A Delsarte–Yudin test of the axes through a cyclic code of length 62 and dimension 7 over GF(2) as a ground state of 1/r⁴ on ℝP⁶¹

N = 64 undirected axes in ℝ⁶² act as classical particles. Two at an angle θ have the distance r = sin θ. The energy E sums 1/r⁴ over all 2016 pairs, and E₀ is its minimum. The candidate is the axes through the sequences of length 62 over GF(2) that obey the linear recurrence with characteristic polynomial z⁷ + z⁵ + z⁴ + 1, with each symbol replaced by ±1 and the whole vector normalized.

Bounds are rounded outwards (lower ones down, upper ones up). Unlike other decimals, differences from a bound (also as percentages) use its printed value.

Words that differ in w places have the inner product 1 − (1/31)w. The code is linear, and listing it gives each word's partners as 31 at w = 30, 64 at w = 31, 31 at w = 32, 1 at w = 62. Opposite points share an axis, so the counts at ± each inner product are added and halved.

With t = cos²θ, a pair has f(t) = 1/(1 − t)². The zonal polynomials of ℝP⁶¹ are P₁ = (62t − 1)/61, P₂ = (1408t² − 128t + 1)/1281, P₃ = (20944t³ − 4488t² + 198t − 1)/16653, … Decimals are calculated from unrounded values, and then rounded.
t | partners n | f | P₁ | P₂ | P₃
0 | 32 | 1 | −1/61 | 1/1281 | −1/16653
1/961 | 31 | 923521/921600 | −29/1891 | 0.00067785 | −4.7967×10⁻⁵
So E/N = ½ Σ n f = 31.53230849. The candidate's structure factors S_k = 1 + Σ n P_k are S₁ = 0, S₂ = 1.0460, S₃ = 0.99659, so it's a 1-design. Any configuration's S_k are sums of squares, and for h = Σ c_k P_k,
2E/N = 64c₀ − h(1) + Σ n (f − h) + Σ_(k≥1) c_k S_k.
A bound needs h ≤ f and c₁, c₂, … ≥ 0.

Interpolating f at its own 0, 1/961, 1/961 gives Newton coefficients 1, 2.003126085, 3.008340931, and h = 1.034532446 + 2.236812145 P₁ + 2.736991998 P₂. It proves E₀/N ≥ 30.100, and misses the candidate by (c₂S₂)/2 ≈ 1.43.

With S₁ = 0 the 63 partners have the mean t = 1/1953, so Jensen's inequality suggests a tangent there. At t = 1/1953, f = 1.001024853 and f′ = 2.003075345, so the tangent is h = 1.032306879 + 1.970767679 P₁. The slack f − h = (3814209/3718856704)(t − 1/1953)²(2929 − 1953t)/(1 − t)² is nonnegative on [0, 1). Hence E₀/N ≥ (64c₀ − h(1))/2 ≈ (64 × 1.032306879 − 3.003074558)/2, and
31.5322828 ≤ E₀/N ≤ 31.5323085.

These bounds differ by 2.57×10⁻⁵, which is 0.0024% of the 1.06 saved over random positions. Of the slack, 49.2% comes from t = 0 and 50.8% from t = 1/961. The candidate is not a ground state: numerical descent reaches a verified E/N ≤ 31.5322955, which is below the candidate's E/N by 1.30×10⁻⁵, or 51% of the gap. So 31.5322828 ≤ E₀/N ≤ 31.5322955.